The best order of 6 unequal line charges in a linear harmonic trap

6 classical particles move on the x axis: 2 of kind A (charge q = 2, trap energy 0.5x²), 2 of kind B (charge q = 2, trap energy x²), 1 of kind C (charge q = 3, trap energy 0.5x²) and 1 of kind D (charge q = 3, trap energy x²). A pair at distance r adds −qq′ ln r. Find the order in the ground state, and enclose its energy E₀.

Bounds, including the cost of other orders, are rounded outwards (lower ones down, upper ones up), and the closest rival's energy down and its slack up. Percentages come from the printed bounds.

Clusters first. Write each trap energy as kx²/2. The k total 9, so Lagrange's identity bounds the trap energy below by Σ_pairs kk′r²/18, and each pair can be minimized alone.
pair | number | energy | best r | minimum
AA | 1 | (1/18)r² − 4 ln r | 6 | −5.1670
AB | 4 | (1/9)r² − 4 ln r | 4.243 | −3.7807
AC | 2 | (1/18)r² − 6 ln r | 7.348 | −8.9670
AD | 2 | (1/9)r² − 6 ln r | 5.196 | −6.8875
BB | 1 | (2/9)r² − 4 ln r | 3 | −2.3944
BC | 2 | (1/9)r² − 6 ln r | 5.196 | −6.8875
BD | 2 | (2/9)r² − 6 ln r | 3.674 | −4.8081
CD | 1 | (1/9)r² − 9 ln r | 6.364 | −12.1559
So E₀ ≥ −89.95. The sum of a triple's three such pair energies has the minimum (certified as below) ABA −12.389 (×2), AAC −21.715 (×1), ADA −17.896 (×1), ABB −9.145 (×2), ABC −19.394 (×4), ABD −14.807 (×4), ADC −27.041 (×2), BBC −15.359 (×1), BBD −10.624 (×1), CBD −23.285 (×2). Each pair lies in 4 triples, and dividing the total by 4 gives E₀ ≥ −86.53. The 15 clusters of 4, divided by 6, give −82.63. The 6 clusters of 5, divided by 4, give −79.35.

In a fixed order each pair energy is convex in x′ − x, so it lies above its tangent at trial positions, a constant force qq′/r. The particles then decouple. With G the net force on one from the others, minimizing kx²/2 − Gx gives E ≥ E_trial − Σ (kx − G)²/(2k) for that whole order. Take AABBDC at −5.12, −3.1, −1.18, 0.25, 2.17, 5.73. For each later particle, a row gives the distance, the pair energy and the force on that particle.
A₁ | 2.02, −2.81239, 1.9802 | 3.94, −5.484723, 1.0152 | 5.37, −6.723312, 0.7449 | 7.29, −11.919021, 0.823 | 10.85, −14.30499, 0.553
A₂ | 1.92, −2.609301, 2.0833 | 3.35, −4.835841, 1.194 | 5.27, −9.972182, 1.1385 | 8.83, −13.06893, 0.6795
B₃ | 1.43, −1.430698, 2.7972 | 3.35, −7.253762, 1.791 | 6.91, −11.597818, 0.8683
B₄ | 1.92, −3.913951, 3.125 | 5.48, −10.206631, 1.0949
D₅ | 3.56, −11.427845, 2.5281
particle | G | kx | slack
A₁ | −5.1163 | −5.12 | 6.85×10⁻⁶
A₂ | −3.1151 | −3.1 | 0.000114
B₃ | −2.358 | −2.36 | 1.00×10⁻⁶
B₄ | 0.5162 | 0.5 | 6.56×10⁻⁵
D₅ | 4.3494 | 4.34 | 2.21×10⁻⁵
C₆ | 5.7238 | 5.73 | 1.92×10⁻⁵
The rows' pair energies sum to −41.244436 − 30.486254 − 20.282278 − 14.120582 − 11.427845, and the trap adds 40.492450. The minimum for AABBDC is therefore in [−77.06918, −77.06894].

trial for AABBDC | lower | upper | gap/(Σ_pairs qq′)
equal spacing 2.2 from −5.7, matched to the equilibrium | −85 | −73 | 15%
equilibrium rounded to 0.1 | −77.098 | −77.056 | 0.052%
equilibrium rounded to 0.01 | −77.06918 | −77.06894 | 0.00030%
equilibrium rounded to 0.001 | −77.0690201 | −77.0690153 | 5.9×10⁻⁶%
Here Σ_pairs qq′ = 81. Measured from the final upper bound, the cluster bounds leave 16%, 12%, 6.9% and 2.8%.

The closest rival, ADBBAC, taken at −4.96, −2.39, −0.47, 0.97, 2.89, 5.85, has the unbalanced forces −0.005, −0.025, 0.038, −0.015, 0.003, 0.003, so it can't go below its energy less its slack, −77.0040 − 0.0006 = −77.0046. Certifying all 90 orders (up to reflection) at their equilibria, in interval arithmetic, took 0.2 s. The table has the lowest 14 and the highest two.
rank | order | spacings | E, at least
1 | AABBDC | 2.02, 1.92, 1.43, 1.92, 3.56 | −77.0690168
2 | ADBBAC | 2.57, 1.93, 1.43, 1.92, 2.96 | −77.0041
3 | AADBBC | 1.98, 2.12, 1.76, 1.47, 3.46 | −75.81
4 | AABDBC | 2.01, 1.93, 1.70, 1.69, 3.45 | −75.40
5 | ABBDAC | 2.49, 1.45, 1.73, 2.14, 2.93 | −75.11
6 | ABDBAC | 2.48, 1.65, 1.72, 1.93, 2.95 | −75.02
7 | ADBABC | 2.56, 1.92, 1.46, 1.33, 3.41 | −74.24
8 | ADABBC | 2.52, 1.80, 1.46, 1.45, 3.46 | −74.16
9 | ABABDC | 2.44, 1.29, 1.49, 1.91, 3.55 | −74.00
10 | CABBAD | 2.96, 1.92, 1.42, 1.65, 1.88 | −73.88
11 | ABBADC | 2.48, 1.43, 1.42, 1.82, 3.51 | −73.59
12 | CAABBD | 2.89, 1.73, 1.57, 1.41, 2.17 | −73.02
13 | ACBBDA | 2.11, 2.45, 1.44, 1.93, 2.57 | −72.78
14 | CABABD | 2.94, 1.91, 1.40, 1.34, 2.14 | −72.24
89 | BACADB | 1.11, 1.65, 1.81, 1.68, 1.54 | −51.55
90 | BAACDB | 1.12, 1.43, 1.76, 1.93, 1.53 | −51.20
The first equilibrium's energy is at most −77.0690167. So −77.0690168 ≤ E₀ ≤ −77.0690167, and the ground state is AABBDC. Any inequivalent order costs at least 0.064 more, about 0.079% of Σ_pairs qq′.